Bounds on ground-state correlations in the spinless t–V model on the zigzag ladder at n = 2/5

Spinless fermions move on an infinite one-dimensional lattice. The bonds are of two types:
  α (first neighbours): j–(j+1), with t = 1, V = 6
  β (second neighbours): j–(j+2), with t = 0.3, V = 1.8
Each site has four bonds.

  H = Σ_bonds [−t T_ij + V n_i n_j],

with T_ij = c†_i c_j + h.c. and n_i = c†_i c_i. There are n = 2/5 fermions per site, and e is the ground-state energy per site. What can be proved about ⟨n_0 n_2⟩ and ⟨T_02⟩ and about other local means, in any ground state averaged over the translations and point symmetries of H?

Bounds and proved ranges are rounded outwards (lower ends down, upper ends up), and a tiny safety margin can shift even round values. Percentages and ratios come from the printed numbers.

The state's expectation values (moments) have the given density, and obey four more kinds of constraint. Minimizing and maximizing a mean over all symmetric moments that do so is a semidefinite program, whose dual certifies the range.

Positivity: ⟨O†O⟩ ≥ 0 for every O on one bond, and for all linear combinations of the following. Operators are taken from windows: those of radius 0 to 7, counted in bonds, around the site 0 hold 1, 5, 9, 13, 17, 21, 25 and 29 sites. The largest supplies c_i. That of radius 5 supplies n_i; c†_i c_j; c_i c_j; ñ_i c_j. Here a pair i, j is a bond; ñ_i = n_i − ½. Adjoints are included. Positivity is also imposed for all O on the sites 0 1 2 3 4 5. These involve 636 moments and give e ≥ −0.1186.

Energy: a ground state lies below every trial state. Uncorrelated sites, filled at random, have energy 1.248. A Hartree–Fock state with about equal densities on all sites gives e ≤ 0.0208. Matrix-product states of bond dimension 16 and 40 give e ≤ −0.1027 and −0.1029. So the moments' energy is held below −0.1029.

Stationarity: ⟨[H, O]⟩ = 0 for every number-conserving O. A search among O of low degree gave five independent equations with no new moments, raising the bound to −0.1178.

Stability: the state is a ground state of H − μN for some chemical potential μ, so ⟨O†[H − μN, O]⟩ ≥ 0. This is imposed for linear combinations of one-site operators from the window of radius 5. Since μ is unknown, they have to conserve N. For Hermitian O it is the sum rule ⟨[O, [H, O]]⟩ ≥ 0:
  O = n_0 gives 2⟨T_01⟩ + 0.6⟨T_02⟩ ≥ 0.

The table has the proved ranges as constraints are added, and then as some are weakened again.
constraints | ⟨n_0 n_2⟩ | ⟨T_02⟩ | seconds
single bonds and energy | 0.0000 to 0.3905 | −0.8001 to 0.8001 | <0.1
positivity and energy | 0.1545 to 0.2072 | 0.0982 to 0.1754 | 7
+ stationarity | 0.1667 to 0.1909 | 0.1171 to 0.1634 | 6
+ stability | 0.1667 to 0.1909 | 0.1171 to 0.1634 | 6
all four, with the mean-field ceiling 0.0208 | 0.1266 to 0.2227 | 0.0158 to 0.2521 | 6
no energy ceiling | 0.0009 to 0.4001 | −0.2663 to 0.5017 | 5
no energy ceiling and no stability | 0.0008 to 0.4001 | −0.4806 to 0.5017 | 5
For ⟨n_0 n_2⟩, stationarity narrows the range by 54%. With no ceiling it is 16 times as wide. For ⟨T_02⟩, stationarity narrows the range by 40%. With no ceiling it is 17 times as wide, and there stability cuts 22% of the range.

With all constraints, the proved ranges are these, beside uncertified values.
mean | bonds apart | proved range | best trial state | mean field
⟨T_02⟩ | 1 | 0.1171 to 0.1634 | 0.1347 | 0.1871
⟨T_01⟩ | 1 | 0.511 to 0.562 | 0.540 | 0.605
⟨T_03⟩ | 2 | −0.112 to −0.042 | −0.076 | −0.125
⟨T_04⟩ | 2 | −0.149 to −0.021 | −0.082 | −0.151
⟨T_05⟩ | 3 | −0.064 to 0.057 | 0.00003 | 0.000
⟨T_06⟩ | 3 | −0.064 to 0.123 | 0.046 | 0.101
⟨T_08⟩ | 4 | −0.114 to 0.106 | −0.019 | −0.047
⟨T_07⟩ | 4 | −0.088 to 0.113 | 0.023 | 0.053
⟨n_0 n_2⟩ | 1 | 0.1667 to 0.1909 | 0.1816 | 0.1513
⟨n_0 n_1⟩ | 1 | 0.019 to 0.033 | 0.025 | 0.068
⟨n_0 n_3⟩ | 2 | 0.155 to 0.201 | 0.175 | 0.156
⟨n_0 n_4⟩ | 2 | 0.081 to 0.154 | 0.124 | 0.154
⟨n_0 n_6⟩ | 3 | 0.061 to 0.213 | 0.134 | 0.157
⟨n_0 n_5⟩ | 3 | 0.138 to 0.263 | 0.195 | 0.160
⟨n_0 n_8⟩ | 4 | 0.073 to 0.259 | 0.167 | 0.159
⟨n_0 n_7⟩ | 4 | 0.075 to 0.250 | 0.168 | 0.159

The ranges prove, for instance, ⟨T_01⟩ > ⟨T_02⟩, ⟨n_0 n_2⟩ > ⟨n_0 n_1⟩ and ⟨n_0 n_3⟩ > ⟨n_0 n_4⟩. They exclude the mean-field value of ⟨T_02⟩, ⟨T_01⟩, ⟨T_03⟩, ⟨T_04⟩, ⟨n_0 n_2⟩ and ⟨n_0 n_1⟩. The energy itself is known to 1.1% of the 1.3509 gained over the uncorrelated sites: −0.1178 ≤ e ≤ −0.1029.